Ground-state bootstrap of three coupled Kerr oscillators with three-photon driving

Bosonic modes a, b and c have, with no cut-off on the number of quanta,
  H = a†²a² − 2a†a − 0.5(a†³ + a³) + b†²b² − 2b†b − 0.5(b†³ + b³) + c†²c² − 2c†c − 0.5(c†³ + c³) + 0.5(a†b + b†a) + 0.5(a†c + c†a).
Bound its lowest eigenvalue E₀ on both sides.

Bounds, including derived ones, are rounded outwards (lower ones down, upper ones up). Widths and growth factors come from the printed numbers.

H conserves a†a + b†b + c†c modulo 3. Means are taken in a ground state, averaged over all phase rotations that fix H, (b, c) → (c, b) and complex conjugation, so they are real. The equations of motion are
  [a, H] = 2a†a² − 1.5a†² − 2a + 0.5b + 0.5c
  [b, H] = 2b†b² − 1.5b†² + 0.5a − 2b
  [c, H] = 2c†c² − 1.5c†² + 0.5a − 2c
Stationarity, ⟨[O, H]⟩ = 0, gives
  O = a†b: −2⟨a†b†a²⟩ + 2⟨b†²ab⟩ + 1.5⟨a²b⟩ − 1.5⟨ab²⟩ + 0.5⟨a†a⟩ − 0.5⟨b†b⟩ − 0.5⟨c†b⟩ = 0
  O = a³: 6⟨a†a⁴⟩ − 4.5⟨a†²a²⟩ + 1.5⟨a²b⟩ + 1.5⟨a²c⟩ − 9⟨a†a⟩ − 3 = 0
  O = b³: 6⟨b†b⁴⟩ − 4.5⟨b†²b²⟩ + 1.5⟨ab²⟩ − 9⟨b†b⟩ − 3 = 0
  O = c³: 6⟨c†c⁴⟩ − 4.5⟨c†²c²⟩ + 1.5⟨ac²⟩ − 9⟨c†c⟩ − 3 = 0
  O = c†a: 2⟨a†c†a²⟩ − 2⟨c†²ac⟩ − 1.5⟨a²c⟩ + 1.5⟨ac²⟩ − 0.5⟨a†a⟩ + 0.5⟨c†b⟩ + 0.5⟨c†c⟩ = 0
No operator lowers the ground energy, so ⟨O†[H, O]⟩ ≥ 0:
  O = a: −2⟨a†²a²⟩ + 1.5⟨a³⟩ + 2⟨a†a⟩ − 0.5⟨b†a⟩ − 0.5⟨c†a⟩ ≥ 0
  O = a†: 2⟨a†²a²⟩ − 1.5⟨a³⟩ + 2⟨a†a⟩ + 0.5⟨b†a⟩ + 0.5⟨c†a⟩ − 2 ≥ 0
  O = b: −2⟨b†²b²⟩ + 1.5⟨b³⟩ − 0.5⟨b†a⟩ + 2⟨b†b⟩ ≥ 0
  O = b†: 2⟨b†²b²⟩ − 1.5⟨b³⟩ + 0.5⟨b†a⟩ + 2⟨b†b⟩ − 2 ≥ 0
  O = a†a: 4.5⟨a³⟩ − 0.5⟨b†a⟩ − 0.5⟨c†a⟩ ≥ 0
  O = a†b: 2⟨a†²b†a²b⟩ − 2⟨a†b†²ab²⟩ − 1.5⟨b†a³b⟩ + 1.5⟨a†ab³⟩ − 0.5⟨a†b†a²⟩ + 4⟨a†b†ab⟩ + 0.5⟨b†²ab⟩ + 0.5⟨b†c†ab⟩ − 2⟨b†²b²⟩ + 1.5⟨b³⟩ − 0.5⟨b†a⟩ ≥ 0

By themselves, squares O†O with O above degree 2 add nothing, since their leading terms can't cancel. They count in the rows that impose both ⟨O†O⟩ ≥ 0 and ⟨O†[H, O]⟩ ≥ 0. The table has the least and greatest ⟨H⟩ that the constraints allow, for all O up to a degree, from exactly checked semidefinite duals. The width between them is relative to 1.45, the best upper bound's gain over the best coherent state, whose energy is about −11.046.

constraints | free moments | lower | upper | width | seconds
squares only | 23 | −17.21 | none | — | 0.04
both, degree 2 | 46 | −17.21 | −2.48 | 10 | 0.1
both, degree 3 | 171 | −13.44 | −3.93 | 6.6 | 3

A trial state with 18 oscillator states a mode gives E₀ ≤ −12.50. With constraints left out at degree 3, each bound's distance from the opposite end of the best interval, [−13.44, −12.50], grows by the factor in brackets:

restriction | lower | upper
O above degree 2 only annihilates | −15.92 (×3.6) | −2.49 (×1.2)
O above degree 2 has at most one creation operator | −15.19 (×2.9) | −2.66 (×1.1)
no O above degree 2 mixes modes | −14.03 (×1.6) | −3.44 (×1.1)
⟨O†[H, O]⟩ ≥ 0 only to degree 2, stationarity kept | −13.48 (×1.0) | −2.66 (×1.1)
⟨O†O⟩ only to degree 2 | −17.21 (×5.0) | −3.45 (×1.1)

With ⟨H⟩ at most the trial state's energy, the constraints bound other means, beside uncertified values.

mean of | certified at degree 3 | an optimum with squares only
a†a | [1.81, 2.78] | 3.03
b†b | [1.81, 2.65] | 2.90
a†²a² | [2.7, 6.5] | 6.54
a†b + b†a | [−4.0, −1.4] | −3.45
a†b†ab | [3.7, 7.2] | 8.79

The best coherent state, rounded to a = 1.5 − 0.2i, b = −0.8 + 1.3i and c = −0.8 + 1.3i, gives E₀ ≤ −11.001. The ratio ⟨a†²a²⟩/⟨a†a⟩² is in [0.3, 2.0], which doesn't decide between bunching and antibunching.